Certifying the spin gap of a ring of 11 sites with bonds to first and second neighbours in the Hubbard model

The 11 sites have one orbital each, and the 22 bonds are 1–2–…–11, 1–3, 1–10, 1–11, 2–4, 2–11, 3–5, 4–6, 5–7, 6–8, 7–9, 8–10 and 9–11. The Hamiltonian is H = −t Σ hᵢⱼ + U Σ nᵢ↑nᵢ↓, where hᵢⱼ = Σσ (c†ᵢσ cⱼσ + h.c.) hops along a bond. Here t = 1 and U = 1, so energies are in units of t.

For 12 electrons in this finite lattice model, E(S) is the lowest energy with total spin S. Which spin lies lowest, and by how much?

Bounds are rounded outwards (lower ones down, upper ones up). Gaps and ratios come from the rounded numbers.

The one-electron levels are −4, −2.513 (twice), 0.236 (twice), 0.479 (twice), 1.594 (twice) and 2.204 (twice), so 12 free electrons leave an open shell, with two in the two orbitals at 0.479. The table has the first four of the six possible spins.

S | multiplets | free electrons | E(S) ≤ (Lanczos vector)
0 | 60,984 | −16.15 | −13.0724
1 | 98,010 | −16.15 | −13.1075
2 | 45,375 | −14.79 | −12.0298
3 | 8,470 | −13.43 | −11.0373

The trial states suggest Δ = E(0) − E(1) ≈ 0.0351, but a positive lower bound on Δ needs a lower bound on E(0) above −13.1075. We minimize ⟨H⟩ over moments for which ⟨A†B⟩ is a positive semidefinite matrix, and verify the dual solution in interval arithmetic. The sector enters as ⟨A†Z⟩ = 0 for Z = Σnᵢ − 12 and the total Sᶻ − S and S⁺, which annihilate a multiplet's top state. Moments are averaged over the 22 permutations of the sites that preserve H. Rung 0 draws A and B from 1, cᵢσ, nᵢ, nᵢ↑nᵢ↓, cᵢ↑cᵢ↓ and the spins Sᵢ, and each later rung adds a family, all together with adjoints, spin-rotated images and i ↔ j.

rung | added | moments | seconds | E(0) ≥ | E(1) ≥ | Δ ≥ | Δ ≤
0 | – | 32 and 53 | 0.06 | −15.1497 | −15.1497 | −2.0422 | 2.0773
1 | nᵢ↓cᵢ↑ on the 11 sites | 42 and 73 | 0.09 | −13.6788 | −13.4466 | −0.5713 | 0.3742
2 | Sᶻᵢcⱼ↑ + S⁻ᵢcⱼ↓ on the 22 bonds | 125 and 247 | 0.5 | −13.4703 | −13.2893 | −0.3628 | 0.2169
3 | Sᶻᵢcₖ↑ + S⁻ᵢcₖ↓ on the 22 pairs i, k two bonds apart | 273 and 575 | 2.6 | −13.2368 | −13.1988 | −0.1293 | 0.1264
4 | c†c and cc on all 55 pairs (the D, Q and G conditions) | 453 and 1036 | 14 | −13.1419 | −13.1432 | −0.0344 | 0.0708
5 | c†ⱼ↓cᵢ↑cᵢ↓ on the 22 bonds | 624 and 1401 | 19 | −13.1339 | −13.1368 | −0.0264 | 0.0644
6 | nᵢcⱼ↑ on the 22 bonds | 856 and 1880 | 41 | −13.1288 | −13.1335 | −0.0213 | 0.0611

No rung proves Δ > 0: the last leaves 0.0564 between the bounds on E(0), which is 1.6 times the expected gap. The differences of each rung's two lower bounds, −0.2322, −0.1810, −0.0380, 0.0013, 0.0029 and 0.0047 from rung 1 on, are only estimates, and rungs 1, 2 and 3 have the sign opposite to the trial states'.

Fixing Sᶻ = 0 alone could never prove this order, since the triplet has such a component too. At rung 6 the bound with no condition on the spin is −13.1527, against −13.1288 for S = 0.

Some uncertified moments at rung 6, beside the symmetry-averaged trial states', are:

moment | S = 0, optimum | S = 0, trial | S = 1, optimum | S = 1, trial
⟨Sᶻ₁⟩ | 0.000 | 0.000 | 0.091 | 0.091
⟨h₁₂⟩ | 0.448 | 0.452 | 0.431 | 0.429
⟨h₁₃⟩ | 0.999 | 1.000 | 1.021 | 1.026
electrons per orbital at 0.236 | 1.928 | 1.932 | 1.969 | 1.980
electrons per orbital at 0.479 | 1.035 | 1.048 | 1.003 | 1.000
electrons per orbital at 1.594 | 0.031 | 0.017 | 0.023 | 0.016
electrons per orbital at 2.204 | 0.017 | 0.013 | 0.014 | 0.012

For other values of U the first rungs give these lower bounds on Δ.

U | E(1) ≤ | E(0) ≤ | difference | rung 1 | rung 2 | rung 3 | rung 4 | rung 5 | rung 6
−8 | −48.745 | −53.543 | −4.798 | −6.764 | −6.556 | −6.517 | −5.734 | −5.436 | −5.164
−2 | −23.054 | −23.758 | −0.704 | −1.651 | −1.525 | −1.363 | −0.937 | −0.877 | −0.845
2 | −10.350 | −10.326 | 0.024 | −1.232 | −0.755 | −0.338 | −0.230 | −0.203 | −0.196
4 | −5.715 | −5.708 | 0.007 | −2.346 | −1.261 | −0.806 | −0.755 | −0.705 | −0.685
8 | 0.848 | 0.813 | −0.035 | −3.239 | −1.444 | −1.169 | −1.133 | −1.089 | −1.038
16 | 10.562 | 10.526 | −0.036 | −3.466 | −1.394 | −1.249 | −1.189 | −1.159 | −1.047